Proving Temple's hypothesis for ¹A₁, ³B₂ and ¹B₂ in Be₂Li⁹⁺ (isosceles triangle with apex angle 90°, R = 0.5 bohr)

Two electrons move in the continuum around fixed nuclei: Be(1) and Be(2) are each a distance R from Li, at an angle of 90°, where R = 0.5. In atomic units Ĥ = h₁ + h₂ + 1/r₁₂, with h = −∇²/2 − 4/r_Be(1) − 3/r_Li − 4/r_Be(2). Energies omit the nuclear repulsion, 2·12/0.5 + 16/0.707 ≈ 70.63. The point group is C2v, with Be(1) at (0, 0.35, −0.10), Li at (0, 0, 0.26) and Be(2) at (0, −0.35, −0.10). In each of the sectors ¹A₁ (totally symmetric), ³B₂ (transforming like y) and ¹B₂, the levels are E₀ ≤ E₁ ≤ …, with each multiplet counted once. How much repulsion must a bound on E₁ keep for Temple's inequality to bound E₀?

Bounds are rounded outwards (lower ones and ρ down, upper ones up). Gaps and widths come from the printed numbers, and the gaps are rounded up.

For a normalized ψ of K symmetrized correlated Gaussians, λ = ⟨Ĥ⟩ is an upper bound and r = (Ĥ − λ)ψ is the residual. If λ < ρ ≤ E₁, then (Ĥ − E₀)(Ĥ − ρ) ≥ 0, which gives Temple's E₀ ≥ λ − ‖r‖²/(ρ − λ). Even with half its kinetic energy, h is certified to stay above −30. So with T the electrons' kinetic energy and any s > 0, Ĥ + c ≥ (T + s)/2 for c = 60 + s/2. Dividing the product by Ĥ + c discounts the residual's short wavelengths, and gives the weighted bound E₀ ≥ λ − μ(ρ + c)/(ρ − λ) for a certified μ ≥ 2⟨r|(T + s)⁻¹|r⟩. Both norms are rounded up far enough to cover the rounding of λ.

The states of h below −3.07 are counted by the eigenvalues above 1 of its Birman–Schwinger kernel. Expanding that in 1950 Sturmians, with a bound on the rest, shows that eigenvalue number 30 is at most 0.959, so there are only 29: 12×a₁ + 7×b₂ + 7×b₁ + 3×a₂. Gaussian orbitals |i⟩ approximate those, and 5×a₁ + 2×b₂ + a₂ + 2×b₁ more, marked °, allow for correlation. Bounds on their residuals prove h ≥ Σ eᵢ|i⟩⟨i| − 3.07(1 − P), where P projects on all 39. These are the main ones used below, with their radius about the centre of charge, their mean inverse distance from each kind of centre (which shows where they sit) and their e:

orbital | √⟨r²⟩ | ⟨1/r_Be(1)⟩ | ⟨1/r_Li⟩ | e
1a₁ | 0.412 | 2.76 | 3.00 | −22.448
1b₂ | 0.531 | 3.06 | 1.90 | −16.649
2a₁ | 0.595 | 1.93 | 2.87 | −12.991
2b₂ | 1.0 | 1.28 | 1.29 | −7.124
3b₂ | 1.2 | 1.15 | 0.98 | −6.602
6a₁ | 1.4 | 0.92 | 1.12 | −5.890
5b₂ | 1.9 | 0.71 | 0.70 | −3.896
12a₁ | 2.5 | 0.55 | 0.63 | −3.408
8b₂° | 1.1 | 2.02 | 1.97 | −1.136
16a₁° | 1.3 | 1.89 | 2.43 | −0.515
17a₁° | 0.76 | 2.13 | 2.54 | 1.235

Without repulsion a configuration has its bare energy, the sum of its e. A state with an electron outside P is only known to lie above −22.448 − 3.07 = −25.518, a ceiling on every bound from these orbitals. Bazley's projection restores part of the repulsion: by Cauchy–Schwarz, 1/r₁₂ is at least the operator that is (Q r₁₂ Q)⁻¹ on a set Q of configurations and 0 elsewhere, so that replacement lowers every level. A bound is set either by an eigenvalue of the matrix inside Q or by something left outside. Q starts from the lowest two configurations. Each later step adds the lowest one outside if that holds the bound down, and otherwise the one that gains most at that step. The first few give a certificate: with their bare energies D on a diagonal and a rounded matrix M ≥ Q r₁₂ Q, completing squares in D + M⁻¹ − x leaves as many negative ones as there are eigenvalues below x. That is done with the exact M⁻¹ and shown rounded, without terms under 0.0005, and rounding M and x can leave it a little below the table's row for the same configurations. The conclusions use each table's last row, and not these short certificates. Each table also shows how far below λ the two bounds on E₀ fall with that ρ, rounded up.

¹A₁ has 17·18/2 (a₁⊗a₁) + 9·10/2 (b₂⊗b₂) + 9·10/2 (b₁⊗b₁) + 4·5/2 (a₂⊗a₂) = 253 configurations. With K = 256 (84 s), λ = −42.5391042, ‖r‖² = 1.40, s = 10, c = 65 and μ = 1.03×10⁻⁵.

added to Q | its bare energy | ρ set by | ρ | ρ − λ | Temple gap | weighted gap
nothing |  | 1a₁ 2a₁ | −35.44 | 7.0991042 | 0.198 | 0.0000429
(1a₁)² | −22.448 − 22.448 = −44.896 | 1a₁ 2a₁ | −35.44 | 7.0991042 | 0.198 | 0.0000429
1a₁ 2a₁ | −22.448 − 12.991 = −35.439 | Q's matrix | −33.75 | 8.7891042 | 0.160 | 0.0000367
1a₁ 6a₁ | −22.448 − 5.890 = −28.338 | Q's matrix | −33.70 | 8.8391042 | 0.159 | 0.0000365
1a₁ 16a₁° | −22.448 − 0.515 = −22.963 | Q's matrix | −33.67 | 8.8691042 | 0.158 | 0.0000364
1a₁ 12a₁ | −22.448 − 3.408 = −25.856 | Q's matrix | −33.64 | 8.8991042 | 0.158 | 0.0000363
1a₁ 17a₁° | −22.448 + 1.235 = −21.213 | Q's matrix | −33.62 | 8.9191042 | 0.157 | 0.0000363
all 253 |  | Q's matrix | −33.44 | 9.0991042 | 0.154 | 0.0000358

Dropping the repulsion already gives ρ > λ. For the first three, with x = −33.698:

rows of M | rows of M⁻¹, to four decimals | diagonal of D + M⁻¹ − x
0.533  −0.027  −0.001 | 1.8807  0.0890  0.0119 | −9.3173
−0.027  0.592  −0.158 | 0.0890  1.7483  0.2064 | 0.0073
−0.001  −0.158  1.339 | 0.0119  0.2064  0.7712 | 6.1312

The quadratic form is about −9.317(v₁ − 0.010v₂ − 0.001v₃)² + 6.131(v₃ + 0.034v₂)² + 0.0012v₂². Outside Q nothing is below (1b₂)² at −33.298, so E₁ ≥ −33.698.

³B₂ has 17·9 (a₁⊗b₂) + 9·4 (b₁⊗a₂) = 189 configurations. With K = 256 (89 s), λ = −37.5790715, ‖r‖² = 1.63, s = 10, c = 65 and μ = 8.75×10⁻⁶.

added to Q | its bare energy | ρ set by | ρ | ρ − λ | Temple gap | weighted gap
nothing |  | 1b₂ 2a₁ | −29.640 | 7.9390715 | 0.206 | 0.0000390
1a₁ 1b₂ | −22.448 − 16.649 = −39.097 | 1b₂ 2a₁ | −29.640 | 7.9390715 | 0.206 | 0.0000390
1b₂ 2a₁ | −16.649 − 12.991 = −29.640 | 1a₁ 2b₂ | −29.572 | 8.0070715 | 0.204 | 0.0000388
1a₁ 2b₂ | −22.448 − 7.124 = −29.572 | 1a₁ 3b₂ | −29.050 | 8.5290715 | 0.192 | 0.0000369
1a₁ 3b₂ | −22.448 − 6.602 = −29.050 | Q's matrix | −28.603 | 8.9760715 | 0.182 | 0.0000355
1a₁ 5b₂ | −22.448 − 3.896 = −26.344 | Q's matrix | −28.587 | 8.9920715 | 0.182 | 0.0000355
1a₁ 8b₂° | −22.448 − 1.136 = −23.584 | Q's matrix | −28.568 | 9.0110715 | 0.181 | 0.0000354
all 189 |  | Q's matrix | −28.498 | 9.0810715 | 0.180 | 0.0000352

Dropping the repulsion already gives ρ > λ. For the first three, with x = −28.599:

rows of M | rows of M⁻¹, to four decimals | diagonal of D + M⁻¹ − x
0.744  −0.044  −0.046 | 1.3526  0.0789  0.0628 | −9.1454
−0.044  0.776  −0.027 | 0.0789  1.2944  0.0376 | 0.2534
−0.046  −0.027  1.025 | 0.0628  0.0376  0.9794 | 0.0064

The quadratic form is about −9.145(v₁ − 0.009v₂ − 0.007v₃)² + 0.254(v₂ + 0.150v₃)² + 0.0011v₃². Outside Q nothing is below 1a₁ 3b₂ at −29.050, so E₁ ≥ −29.05.

¹B₂ has 17·9 (a₁⊗b₂) + 9·4 (b₁⊗a₂) = 189 configurations. With K = 256 (85 s), λ = −36.4804703, ‖r‖² = 1.56, s = 10, c = 65 and μ = 1.27×10⁻⁵.

added to Q | its bare energy | ρ set by | ρ | ρ − λ | Temple gap | weighted gap
nothing |  | 1b₂ 2a₁ | −29.640 | 6.8404703 | 0.229 | 0.0000657
1a₁ 1b₂ | −22.448 − 16.649 = −39.097 | 1b₂ 2a₁ | −29.640 | 6.8404703 | 0.229 | 0.0000657
1b₂ 2a₁ | −16.649 − 12.991 = −29.640 | 1a₁ 2b₂ | −29.572 | 6.9084703 | 0.226 | 0.0000652
1a₁ 2b₂ | −22.448 − 7.124 = −29.572 | 1a₁ 3b₂ | −29.050 | 7.4304703 | 0.210 | 0.0000615
1a₁ 3b₂ | −22.448 − 6.602 = −29.050 | Q's matrix | −28.632 | 7.8484703 | 0.199 | 0.0000589
1a₁ 5b₂ | −22.448 − 3.896 = −26.344 | Q's matrix | −28.619 | 7.8614703 | 0.199 | 0.0000588
1a₁ 8b₂° | −22.448 − 1.136 = −23.584 | Q's matrix | −28.608 | 7.8724703 | 0.199 | 0.0000588
all 189 |  | Q's matrix | −28.535 | 7.9454703 | 0.197 | 0.0000583

Dropping the repulsion already gives ρ > λ. For the first three, with x = −28.632:

rows of M | rows of M⁻¹, to four decimals | diagonal of D + M⁻¹ − x
0.490  −0.068  −0.044 | 2.0812  0.2168  0.1145 | −8.3838
−0.068  0.713  −0.114 | 0.2168  1.4507  0.1722 | 0.4427
−0.044  −0.114  1.016 | 0.1145  0.1722  1.0085 | 0.0685

The quadratic form is about −8.384(v₁ − 0.026v₂ − 0.014v₃)² + 0.448(v₂ + 0.391v₃)² + 0.0017v₃². Outside Q nothing is below 1a₁ 3b₂ at −29.050, so E₁ ≥ −29.05.

Below, E₀ is enclosed by λ and the smallest gap. Separate Ritz calculations bound E₁ from above. The width of E₀'s enclosure is given relative to the ionization energy (the ion's ground energy, from a separate trial function, less this level's upper bound: −22.442 + 42.539 = 20.097 for ¹A₁, −22.442 + 37.579 = 15.137 for ³B₂, −22.442 + 36.480 = 14.038 for ¹B₂).

sector | leading configurations of E₀ → E₁ (uncertified) | E₀ | width | E₁ | E₁ − E₀
¹A₁ | (1a₁)² (99%) → 1a₁ 2a₁ (97%) | [−42.5391400, −42.5391042] | 0.00018% | [−33.44, −33.293] | [9.099, 9.247]
³B₂ | 1a₁ 1b₂ (over 99%) → 1a₁ 2b₂ (92%) | [−37.5791067, −37.5790715] | 0.00023% | [−28.498, −28.466] | [9.081, 9.114]
¹B₂ | 1a₁ 1b₂ (99%) → 1a₁ 2b₂ (81%) | [−36.4805286, −36.4804703] | 0.00042% | [−28.535, −28.500] | [7.945, 7.981]

The second Ritz value of ψ's Gaussians, −33.274 in ¹A₁, −28.235 in ³B₂ and −28.240 in ¹B₂, is above E₁ and would be a false ρ. The lowest triplet is ³B₂, as the same methods give ³A₁ ≥ −33.926, ³B₁ ≥ −31.842 and ³A₂ ≥ −28.058.